Exactly solvable pieces for the SU(3) Heisenberg model on a six-coordinated tetragonal net, J = (1, 1/2, 1)

SU(3) spins, each with three colours, sit on an infinite six-coordinated tetragonal net. Its 3D cell has four sites (A1 to A4), and A4(0,0,1) is A4 shifted by (0,0,1) cells. Each cell's twelve bonds form three symmetry classes:
class 1, J₁ = 1: A1–A4, A1–A4(0,0,1), A2–A3, A2–A3(0,0,1) (making chains)
class 2, J₂ = 1/2: A1–A1(0,0,1), A2–A2(0,0,1), A3–A3(0,0,1), A4–A4(0,0,1) (making chains)
class 3, J₃ = 1: A1–A2, A1–A3(0,−1,−1), A2–A4(1,0,1), A3–A4(1,1,0) (making chains)
H = Σ J Pᵢⱼ counts each bond once, and Pᵢⱼ swaps two sites' colours. Bound the ground-state energy per site, e.

Decimal bounds are rounded outwards (lower ones down, upper ones up). Gaps and percentages come from the printed numbers.

Let pₖ be the mean of ⟨P⟩ over class k. The classes have 1, 1 and 1 bonds per site, so e = p₁ + (1/2)p₂ + p₃. An operator inequality on a small piece, averaged over its symmetry copies, constrains p₁, p₂ and p₃ in any state. Minimizing e under such constraints gives a lower bound. A piece's sites are numbered as listed. The sum C of all swaps within a set equals Σ (column − row) over the boxes of its Young diagram, which has at most three rows, and subsets' diagrams combine by the Littlewood–Richardson rule. Diagrams are given by row lengths, in the order of the C terms.

Single bonds allow −1 ≤ p₁, p₂, p₃ ≤ 1, so e ≥ −5/2, with the optimum p = (−1, −1, −1).

Stars.
(a) On the four-arm star {A1, A2, A4, A4(0,0,1), A3(0,−1,−1)}, P₁₂+P₁₃+P₁₄+P₁₅ = C(1…5) − C(2…5) has minimum −2, at [2,2,1] [2,2] (C = −2, 0) and [3,1,1] [3,1] (C = 0, 2), and next −1, at [4,1] [4] (C = 5, 6). Its bonds 1–3, 1–4 (class 1) and 1–2, 1–5 (class 3) give 2p₁ + 2p₃ ≥ −2, which the last optimum's −4 violates.
(b) On the six-arm star {A1, A2, A4, A1(0,0,1), A1(0,0,−1), A4(0,0,1), A3(0,−1,−1)}, P₁₂+P₁₃+P₁₄+P₁₅+P₁₆+P₁₇ = C(1…7) − C(2…7) has minimum −2, at [3,3,1] [3,3] (C = 1, 3), [4,2,1] [4,2] (C = 3, 5) and [5,1,1] [5,1] (C = 7, 9), and next −1. Its bonds 1–3, 1–6 (class 1), 1–4, 1–5 (class 2) and 1–2, 1–7 (class 3) give 2p₁ + 2p₂ + 2p₃ ≥ −2, which the last optimum's −6 violates.
By (a) and (b), e = (1/4)(2p₁ + 2p₃) + (1/4)(2p₁ + 2p₂ + 2p₃) ≥ −1/2 − 1/2 = −1, now at p = (−1, 0, 0).

Simplices gain nothing, as p = (−1, 0, 0) still satisfies the one inequality kept for these pieces: 2p₁ + p₂ ≥ −3, from equal weights on the triangle {A1, A4, A1(0,0,−1)}.

Complete multipartite pieces.
(c) On the square {A1, A4, A1(0,0,−1), A4(0,0,1)} (opposite corners first), P₁₃+P₁₄+P₂₃+P₂₄ = C(1…4) − C(3,4) − C(1,2) has minimum −2, at [2,1,1] [2] [1,1] (C = −2, 1, −1) and [2,2] [2] [2] (C = 0, 1, 1), up to swapping like groups of sites, and next 0, for example at [2,1,1] [1,1] [1,1] (C = −2, −1, −1). Its bonds 1–4, 2–3 (class 1) and 1–3, 2–4 (class 2) give 2p₁ + 2p₂ ≥ −2, which the last optimum's −2 just meets.
They gain nothing, as p = (−1, 0, 0) still satisfies both inequalities kept for these pieces. The other is 2p₂ + 2p₃ ≥ −2, from equal weights on the square {A1, A2(0,0,1), A2, A1(0,0,1)} (opposite corners first).

Pieces with weighted inner bonds gain nothing, as p = (−3/4, 0, −1/4) has the same energy and satisfies the earlier ones and all 23 inequalities kept for these pieces, which aren't listed here.

Trial states give upper bounds.
A group of n sites, antisymmetrized in n colours, has P = −1 inside. Between groups of n and m sites with s colours in common, ⟨P⟩ = s/(nm).
Colour {A1, A4, A1(0,0,−1)} with 1,2,3, {A2, A2(0,0,1), A3(0,0,1)} with 1,2,3, {A3, A2(0,0,−1), A3(0,0,−1)} with 1,2,3 and {A1(0,0,1), A4(0,0,1), A4(0,0,2)} with 1,2,3, and repeat by (1,0,0), (0,1,0) and (0,0,3). Then p₁ = (8 × (−1) + 4 × 1/3)/12 = −5/9, p₂ = (4 × (−1) + 8 × 1/3)/12 = −1/9 and p₃ = 1/3, so e ≤ −5/18 < −0.2777.
Random colours have e = 5/6, and the trial state gains 10/9 on that.

Each row keeps the pieces above it, except in the last column. Gaps run from the exact fractions above to the −5/18 of the trial state, relative to that gain.
pieces added | inequalities kept for these pieces (the strongest for each left side) | e ≥ | gap | e ≥ from these and single bonds
single bonds | 6 | −2.5000 | 200% | −2.5000
stars | 16 | −1.0000 | 65% | −1.0000
simplices | 1 | −1.0000 | 65% | −2.5000
complete multipartite pieces | 2 | −1.0000 | 65% | −2.0000
pieces with weighted inner bonds | 23 | −1.0000 | 65% | −1.7500
The last column also rests on:
  4p₁ − p₂ ≥ −3, from weights 2 (1–2, 1–3) and −1 (2–3) on the triangle {A1, A4, A4(0,0,1)}
  4p₁ + 3p₂ + p₃ ≥ −4, from weights 2 (3–4, 3–5) and 1 (1–2, 1–3, 1–4, 1–5) on the 5-site piece {A1, A2, A4(0,0,1), A4, A1(0,0,1)}
  for complete multipartite pieces, e = (1/2)p₁ + p₃ + (1/4)(2p₁ + 2p₂) ≥ −1/2 − 1 − 1/2 = −2
  for pieces with weighted inner bonds, e = (13/16)p₃ + (1/16)(4p₁ − p₂) + (3/16)(4p₁ + 3p₂ + p₃) ≥ −13/16 − 3/16 − 3/4 = −7/4
Of the inequalities kept in all rows together, 35 aren't printed above, as no bound in the table needs them.

So −1.0000 ≤ e ≤ −0.2777. The trial state leaves slack 14/9 in (a) and 4/3 in (b). Multiplied by 1/4 and 1/4, that is 54% and 46% of the gap of 13/18. With e ≤ −5/18, single bonds and the lettered inequalities force p₃ ≤ 0.723.

With unweighted pieces alone, the bound depends on the number of colours as follows:
colours | inequalities that decide | e ≥
2 | 2p₁ + 2p₃ ≥ −1 (four-arm star); 2p₁ + 2p₂ + 2p₃ ≥ −1 (six-arm star) | −1/2
3 | 2p₁ + 2p₃ ≥ −2 (four-arm star); 2p₁ + 2p₂ + 2p₃ ≥ −2 (six-arm star) | −1
4 | 2p₁ + 2p₃ ≥ −3 (four-arm star); 2p₁ + 2p₂ + 2p₃ ≥ −3 (six-arm star) | −3/2
5 | p₁ ≥ −1 (bond); p₃ ≥ −1 (bond); 2p₁ + 2p₂ + 2p₃ ≥ −4 (six-arm star) | −2
6 | p₁ ≥ −1 (bond); p₃ ≥ −1 (bond); 2p₁ + 2p₂ + 2p₃ ≥ −5 (six-arm star) | −9/4
8 | p₁ ≥ −1 (bond); p₂ ≥ −1 (bond); p₃ ≥ −1 (bond) | −5/2